Cluster expansion of a lattice gas on the 1/5-depleted square lattice: how to share the energy among clusters

The infinite 1/5-depleted square lattice consists of the integer points (x, y) with x + 2y not divisible by 5, with metric R² = x² + y². Each site has an occupation n = 0 or 1, and H = Σ V nᵢnⱼ + Σ W nᵢnⱼnₖ + Σ Y nᵢnⱼnₖnₗ − Σ μ nᵢ, counting each pair once, with couplings labelled by symmetry class. W acts on every image of the right triangle (1,0), (0,1), (1,1) (1 per site). Y acts on every image of the square (1,0), (2,0), (1,1), (2,1) (1/4 per site).

class | R² | example | pairs per site
1 | 1 | (1,0) to (2,0) | 1
1′ | 1 | (0,1) to (1,1) | 1/2
2′ | 2 | (1,0) to (2,1), ends share 2 class-1 neighbours | 1/2

Bound the ground-state energy per site, E₀, for (V₁, V₁′, V₂′, W, Y, μ) = (3, 3, 1, 1, 1, 5), (5, −1, −1, −1, −1, 6) and (8, 5, 6, −1, −4, 4).

With spatial averages θ = ⟨n⟩, P = ⟨nᵢnⱼ⟩, T = ⟨nᵢnⱼnₖ⟩ and U = ⟨nᵢnⱼnₖnₗ⟩, the energy per site is E = V₁P₁ + (1/2)V₁′P₁′ + (1/2)V₂′P₂′ + WT + (1/4)YU − μθ. If a cluster's energy ε averages to E over its symmetry images, then E₀ ≥ min ε. Equal shares divide each coefficient by the number of such terms in the cluster. Optimized shares, from a linear program, move weight between terms that are congruent under the lattice's symmetries. Consistent marginals also allow differences of congruent products that are not in H, which average to zero too. Every bound is checked exactly on all states. The clusters need not be nested, and a site's letter also stands for its value.

sites | cluster | terms in θ, P₁, P₁′, P₂′, T, U | states up to symmetry
8 | a (1,−1), b (1,0), c (2,0), d (3,0), e (0,1), f (1,1), g (2,1), k (2,2) | 8, 4, 4, 2, 4, 1 | 70
10 | a (−1,0), b (1,0), c (2,0), d (−1,1), e (0,1), f (1,1), g (2,1), k (−1,2), l (0,2), m (2,2) | 10, 8, 3, 4, 4, 2 | 528

For (3, 3, 1, 1, 1, 5), take particles only where x + y ≡ 0 mod 2 (8-site cell). Its moments (θ, P₁, P₁′, P₂′, T, U) are (1/2, 0, 0, 1/2, 0, 0), so E₀ ≤ −9/4. The table gives a lowest state of each cluster under equal shares, and its lower bounds. Gaps, in brackets, are relative to the ordering energy (a uniformly random configuration’s energy minus this one’s), −71/64 + 9/4 = 73/64. Consistent marginals gain nothing over optimized shares on these clusters.

sites | lowest state | equal | optimized
8 | 10011011 | −11/4 (44%) | −9/4
10 | 1010010111 | −5/2 (22%) | −9/4

So E₀ = −9/4. On 8 sites equal shares pick 10011011, which, averaged over the cluster's symmetries, gives ⟨b⟩ = 1/4 but ⟨a⟩ = 1, although these are congruent.

For (5, −1, −1, −1, −1, 6), take particles only where 2x − y ≡ 2, 3 mod 5 (4-site cell). Its moments are (1/2, 0, 1/2, 1/2, 0, 0), so E₀ ≤ −7/2. Gaps, in brackets, are relative to the ordering energy, −137/64 + 7/2 = 87/64. Consistent marginals gain nothing over optimized shares on these clusters.

sites | lowest state | equal | optimized
8 | 10111101 | −5 (110%) | −7/2
10 | 1101001011 | −251/60 (50%) | −7/2

So E₀ = −7/2.

For (8, 5, 6, −1, −4, 4), take particles only where 2x − y ≡ 4 mod 5 (4-site cell). Its moments are (1/4, 0, 0, 0, 0, 0), so E₀ ≤ −1. Gaps, in brackets, are relative to the ordering energy, 19/16 + 1 = 35/16. Consistent marginals gain nothing over optimized shares on these clusters.

sites | lowest state | equal | optimized
8 | 01011001 | −2 (46%) | −1
10 | 1000010011 | −8/5 (27%) | −1

So E₀ = −1.

The linear programs took 0.06 s on 8 sites and 0.2 s on 10 sites.